Order of two Bloch levels at Γ in a hexagonal lattice with plane group p3m1

A particle in the infinite continuum has H = −∇² + V, with

V = −1.5 C₁ + C₂
C₁ = sin 2x − sin 2y − sin(2x − 2y)
C₂ = cos(3x − 2y) + cos(3x − y) + cos(2x − 3y) + cos(2x + y) + cos(x − 3y) + cos(x + 2y)

The coordinates are the phases bᵢ·r of the cell's reciprocal basis, so ∇² = ∂x² + ∂x∂y + ∂y², with energies in units of ħ²b₁²/2m. Reciprocal vectors G = (h, j) have integer entries, and |G|² = h² + hj + j².

At Bloch vector k = (0, 0), sector A is odd under (x, y) → (−x + y, y) and (−y, −x). Sector B is even under (−x + y, y) and (−y, −x). Bound their lowest levels, E_A and E_B, and Δ = E_B − E_A.

Bounds are rounded outwards (lower ones down, upper ones up), and each term in a sum's upper bound is rounded up. Percentages, and bounds on Δ for this V, come from the printed numbers.

Term by term V ≥ −(1.5×3 + 1×6) = −10.5, and subdividing the cell proves V ≥ v = −6.9.

Sector A has symmetrized waves of kinetic energy 3, 7, 7, …, of which six are needed.

function | kinetic energy t | mean square
f₁ = sin(2x − y) − sin(x − 2y) − sin(x + y) | 3 | 3/2
f₂ = cos(3x − 2y) − cos(3x − y) − cos(2x − 3y) + cos(2x + y) + cos(x − 3y) − cos(x + 2y) | 7 | 3
f₃ = sin(3x − 2y) + sin(3x − y) − sin(2x − 3y) − sin(2x + y) − sin(x − 3y) − sin(x + 2y) | 7 | 3
f₄ = cos(4x − 3y) − cos(4x − y) − cos(3x − 4y) + cos(3x + y) + cos(x − 4y) − cos(x + 3y) | 13 | 3
f₅ = sin(4x − 3y) + sin(4x − y) − sin(3x − 4y) − sin(3x + y) − sin(x − 4y) − sin(x + 3y) | 13 | 3
f₆ = sin(5x − 3y) + sin(5x − 2y) − sin(3x − 5y) − sin(3x + 2y) − sin(2x − 5y) − sin(2x + 3y) | 19 | 3

C₁f₁ = (1/2) f₂ + (1/2) f₄
C₂f₁ = −(1/2) f₃ − (1/2) f₅ + (1/2) f₆
Vf₁ = −0.75 f₂ − 0.5 f₃ − 0.75 f₄ − 0.5 f₅ + 0.5 f₆

So f₁ has energy θ = 3, and squared couplings (after normalization) w₂ = 0.75²×2 = 1.125, w₃ = 0.5²×2 = 0.5, w₄ = 0.75²×2 = 1.125, w₅ = 0.5²×2 = 0.5 and w₆ = 0.5²×2 = 0.5. Orthogonal to f₁, H ≥ t + v ≥ 7 − 6.9 = 0.1. By the Schur complement, any E below 0.1 with Σ w/(t + v − E) ≤ θ − E is a lower bound. At E = −0.42 the sum is 1.625/0.52 + 1.625/6.52 + 0.5/12.52 ≤ 3.125 + 0.250 + 0.040 = 3.415, and θ − E = 3.42, so E_A ≥ −0.42. Temple's inequality gives nothing from f₁, since 0.1, the bound on the sector's second level, doesn't exceed θ. V averages 1 in f₂, so f₁ + u f₂ has energy (3 − 3 u + 16 u²)/(1 + 2 u²), and u = 0.14 gives E_A ≤ 2.79.

Sector B starts at t = 0, 1, 1, …, of which three are needed.

function | t | mean square
g₁ = 1 | 0 | 1
g₂ = sin 2x − sin 2y − sin(2x − 2y) | 4 | 3/2
g₃ = cos(3x − 2y) + cos(3x − y) + cos(2x − 3y) + cos(2x + y) + cos(x − 3y) + cos(x + 2y) | 7 | 3

C₁g₁ = g₂
C₂g₁ = g₃
Vg₁ = −1.5 g₂ + g₃

Here θ = 0, and w₂ = 1.5²×(3/2) = 3.375 and w₃ = 1²×3 = 3. E must stay below 1 − 6.9 = −5.9. At E = −5.91 the sum is 3.375/3.01 + 3/6.01 ≤ 1.122 + 0.500 = 1.622, and θ − E = 5.91, so E_B ≥ −5.91. Temple fails, as −5.9 ≤ θ. V averages 0 in g₂, so g₁ + u g₂ has energy (−4.5 u + 6 u²)/(1 + 1.5 u²), and u = 0.32 gives E_B ≤ −0.71.

So far −8.7 ≤ Δ ≤ −0.29, which already puts B lower. Now let P project on a sector's n functions of least kinetic energy, listed above or not. Ritz's upper bound ignores the rest. Schur's lower bound keeps the couplings to them, but lowers V to −6.9 among them. Aronszajn's lowers W = V + 6.9 ≥ 0 to WP(PWP)⁻¹PW, and also bounds the second level, which Temple's inequality needs.

sector | n | Ritz (upper) | Schur | Aronszajn | Temple | (upper − best lower)/splitting | time
A | 1 | 3.00 | −0.42 | −0.19 | no bound | 76% | 3 ms
A | 3 | 2.65 | 2.15 | 2.19 | 1.63 | 11% | 3 ms
A | 8 | 2.467 | 2.440 | 2.441 | 2.373 | 0.62% | 3 ms
A | 19 | 2.450136 | 2.450070 | 2.450071 | 2.449392 | 0.0015% | 4 ms
B | 1 | 0.00 | −5.91 | −5.91 | no bound | 140% | 3 ms
B | 3 | 0.00 | −4.85 | −4.14 | no bound | 98% | 3 ms
B | 8 | −1.45 | −2.12 | −1.96 | −15.82 | 12% | 5 ms
B | 19 | −1.7490 | −1.7588 | −1.7582 | −2.0447 | 0.22% | 6 ms
B | 43 | −1.7566167 | −1.7566223 | −1.7566222 | −1.7570455 | 0.00013% | 9 ms

Hence −4.2067582 ≤ Δ ≤ −4.2066877, and B is lower. Among all the levels at this k (uncertified), E_A is band 10 and E_B is band 1.

First-order perturbation theory gives Δ = −3. Second order gives 3 − 1.625/4 − 1.625/10 − 0.5/16 ≈ 2.400 for A, which is provably too low, by about 1.2% of |Δ|. For B it gives 0 − 3.375/4 − 3/7 ≈ −1.272, which is provably too high, by about 12% of |Δ|.

By Hellmann–Feynman, ⟨C⟩ is a level's slope in that term's amplitude. Every term has mean 0 in f₁ and g₁. The means in the converged states are uncertified, and the last column is proved.

term | mean in state A | in state B | Δ without the term
C₁ | 0.41 | 1.57 | [−3.15, −3.14]
C₂ | −0.45 | −1.36 | [−3.44, −3.43]